Frustrating spins 1/2 on a polyhedron of 14 triangles and 1 hexagon

All 11 sites have spin s = 1/2. H = Σ J Sᵢ·Sⱼ over 24 bonds:
J = 1 on 1–8, 2–8, 3–11, 4–11, 5–11, 6–8, 7–8, 7–11, 8–9, 8–10, 9–11, 10–11
J = x on 1–2, 1–6, 2–3, 2–9, 3–4, 3–9, 4–5, 5–6, 5–7, 6–7, 7–10, 9–10
As x rises from 0, bound the first point x* at which the ground state's total spin changes.

Bounds are rounded outwards (lower ones down, upper ones up), and the intercepts and slopes of the states' lines are rounded up. Percentages come from the printed bounds.

Write H = A + xB. For x ≤ 0, Lieb–Mattis applies to the sublattices {1…7,9,10} and {8,11}, of spins 9×1/2 = 9/2 and 2×1/2 = 1, so S = 7/2. Let E be the lowest energy with S = 7/2, and F that of the other 5 sectors. Certified diagonalization (<0.1 s) gives, at x = 0:
S | multiplets | energy ≥ | slope ⟨B⟩ ≤
1/2 | 132 | −3.055 | 0.602
3/2 | 165 | −3.410 | 1.127
5/2 | 110 | −3.705 | 1.901
7/2 | 44 | −3.969 | 2.925
9/2 | 10 | −0.771 | 2.966
11/2 | 1 | 2.999 | 3.001

Split B into solvable pieces, with S(…) summing spins:
  S₁·S(2,6) ≥ −(1/2)×(1 + 1) = −1; likewise S₄·S(3,5)
  0.5 S(2,3,9)² ≥ 0.5×(1/2)×(3/2) = 0.375; likewise S(5,6,7)²
  S₁₀·S(7,9) ≥ −(1/2)×(1 + 1) = −1
Subtract the squares' s(s+1) terms, 3×0.75 = 2.25. So B ≥ −2×1 + 2×0.375 − 1 − 2.25 = −4.5. By Weyl, F ≥ −3.705 − 4.5x while E's state at x = 0 gives E ≤ −3.968 + 2.925x, so x* ≥ 0.263/7.425 ≥ 0.0354.

E and F are concave, so they lie above their chords and below their states' lines ⟨A⟩ + x⟨B⟩. The spin holds while one of E's lines is under F's chords, and has changed once one of F's lines is under E's chords. A coarse scan first finds the spin changed at x = 0.5, so start there.
x = 0.5: E ≥ −2.516 with line −3.955 + 2.88x, and F ≥ −3.839 (S = 1/2) with line −2.57 − 2.536x.
  −3.968 + 2.925x minus F's chord is −0.263 at 0 and 1.3335 at 0.5, so x* ≥ 0.5×0.263/1.5965 ≥ 0.082.
  −2.57 − 2.536x minus E's chord is 1.399 at 0 and −1.322 at 0.5, so x* ≤ 0.5×1.399/2.721 ≤ 0.26.
x = 0.2: E ≥ −3.385 with line −3.966 + 2.912x, and F ≥ −3.441 (S = 5/2) with line −3.601 + 0.803x.
  −3.966 + 2.912x minus F's chord is −0.261 at 0 and 0.0574 at 0.2, so x* ≥ 0.2×0.261/0.3184 ≥ 0.1639.
  −3.601 + 0.803x minus E's chord is 0.368 at 0 and −0.0554 at 0.2, so x* ≤ 0.2×0.368/0.4234 ≤ 0.1739.
x = 0.17: E ≥ −3.4719 with line −3.9671 + 2.9137x, and F ≥ −3.4664 (S = 5/2) with line −3.6194 + 0.9005x.
  [0, 0.17] is safe: at worst, at 0.17, −3.471 < −3.467.
  −3.9671 + 2.9137x minus F's chord is −0.005371 at 0.17 and 0.05664 at 0.2, so x* ≥ 0.17 + 0.03×0.005371/0.062011 ≥ 0.1725.
  −3.6194 + 0.9005x minus E's chord is 0.005585 at 0.17 and −0.0543 at 0.2, so x* ≤ 0.17 + 0.03×0.005585/0.059885 ≤ 0.1728.

So 0.1725 ≤ x* ≤ 0.1728. The width is 0.17% of the lower end, and Weyl's bound reached 21% of that end. To first order in x, S = 5/2 would cross at (−3.705 + 3.969)/(2.925 − 1.901) ≈ 0.258. Classical spins start to cant near 0.167. Further diagonalization finds a ground state with S = 5/2 at x = 0.174; S = 1/2 at x = 0.5, 1, 1.5, 2, 3, 5 and 10.